The mixture A₅B₂C in a one-dimensional trap, with contact forces

Five bosons A of mass 1, two bosons B of mass 1 and one particle C of mass 3 move in ℝ, each with p²/2m + ½mx² (ħ = ω = 1). A pair at distance r has V = 0 for AA, V = 0.1δ(r) for AB, V = 0.4δ(r) for AC, V = −0.1δ(r) for BB and V = −0.1δ(r) for BC. E is the ground-state energy.

Bounds, including those on the pairs' levels, are rounded outwards (lower ones down, upper ones up); a tiny safety margin can shift even round values. The gap and percentages come from the printed numbers.

The total mass is 5 + 2 + 3 = 10. Post's identity makes H − 1/2 a sum of pair terms ½wp² + ½kr² + V, with k = mm′/10 and w = (m + m′)²/(10mm′). For gδ(r) the lowest level is η√(wk), where 2Γ(¾ − η/2)/Γ(¼ − η/2) = −γ and γ = g/(w³k)^¼.
pair | number | k | w | √(wk) | γ | η | level ≥
AA | 10 | 1/10 | 2/5 | 0.2000 | 0 | 0.5000 | 0.0999
AB | 10 | 1/10 | 2/5 | 0.2000 | 0.3536 | 0.6743 | 0.1348
AC | 5 | 3/10 | 8/15 | 0.4000 | 0.8660 | 0.8557 | 0.3422
BB | 1 | 1/10 | 2/5 | 0.2000 | −0.3536 | 0.2704 | 0.0540
BC | 2 | 3/10 | 8/15 | 0.4000 | −0.2165 | 0.3669 | 0.1467
So E ≥ 0.5 + 10 × 0.0999 + 10 × 0.1348 + 5 × 0.3422 + 0.0540 + 2 × 0.1467 = 4.9054.

The internal kinetic energy of A₅ and B₂ can be reshared, since any normalized mix of pᵢ − P/N, pⱼ − P′/N′ and two species' relative momentum is conjugate to r, with P and P′ their total momenta. A share s from N bosons of total mass M gives like pairs w = 4s/M, and n unlike pairs √w = Σ√(s(N − 1)²/Mn) + √((M + M′)²/10MM′n). A gives 0.53 (was 1/2) to AA, 0.17 (was 1/5) to AB and 0.3 (was 3/10) to AC; B gives 0.36 (was 1/2) to AB, 0.28 (was 1/5) to BB and 0.36 (was 3/10) to BC (30 ms to optimize).
pair | w, rounded down | √(wk) | γ | η | level ≥
AA | 0.53 × 4/5 ≥ 0.42400 | 0.2059 | 0 | 0.5000 | 0.1029
AB | [√(0.17 × 8/25) + √(0.36 × 1/20) + √(49/1000)]² ≥ 0.34664 | 0.1862 | 0.3936 | 0.6911 | 0.1286
AC | [√(0.3 × 16/25) + √(32/375)]² ≥ 0.53333 | 0.4000 | 0.8660 | 0.8557 | 0.3422
BB | 0.28 × 2 ≥ 0.56000 | 0.2366 | −0.2747 | 0.3272 | 0.0774
BC | [√(0.36 × 1/4) + √(5/24)]² ≥ 0.57219 | 0.4143 | −0.2054 | 0.3743 | 0.1550
Now E ≥ 0.5 + 10 × 0.1029 + 10 × 0.1286 + 5 × 0.3422 + 0.0774 + 2 × 0.1550 = 4.9134.

From above take exp(−½Σar²), with a = 0.1 for AA, 0.081 for AB, 0.18 for AC, 0.12 for BB and 0.34 for BC. A pair has ⟨r²⟩ = (1/2)R and ⟨δ⟩ = 1/√(πR), where R is its resistance in a network of conductances a. Modes within A have stiffness 5 × 0.1 + 2 × 0.081 + 1 × 0.18 = 0.842 and within B have stiffness 5 × 0.081 + 2 × 0.12 + 1 × 0.34 = 0.985. Energies are rounded up.
pair | R | (1/4)a(1/m + 1/m′) | (1/4)kR | ⟨V⟩ | all such pairs
AA | 2/0.842 ≈ 2.375 | 0.0500 | 0.0594 | 0 | 1.0940
AB | (4/5)/0.842 + (1/2)/0.985 + 1/1.197 ≈ 2.293 | 0.0405 | 0.0574 | 0.0373 | 1.3520
AC | (4/5)/0.842 + 1/1.270 ≈ 1.738 | 0.0600 | 0.1304 | 0.1712 | 1.8080
BB | 2/0.985 ≈ 2.030 | 0.0600 | 0.0508 | −0.0395 | 0.0713
BC | (1/2)/0.985 + 1/1.106 ≈ 1.412 | 0.1134 | 0.1059 | −0.0474 | 0.3438
With the centre of mass, E ≤ 5.1691.

So 4.9134 ≤ E ≤ 5.1691. The gap 0.2557 is 19% of the trial state's Σ|⟨V⟩| = 1.36, and resharing closed 3% of Post's. Gaussians of the unrounded widths overshoot the reshared levels by totals of 0.0113 for AA, 0.0389 for AB, 0.1806 for AC, 0.0029 for BB and 0.0097 for BC, leaving 0.0123 for the trial state's extra kinetic energy and rounding. Repulsion wins, as E is above the free 4.

Changing only AB gives:
V for AB | A's share to AB | Post | reshared | upper
−0.1δ(r) | 0.29 | 4.097 | 4.113 | 4.387
0.05δ(r) | 0.18 | 4.743 | 4.749 | 4.978
0.2δ(r) | 0.18 | 5.170 | 5.176 | 5.534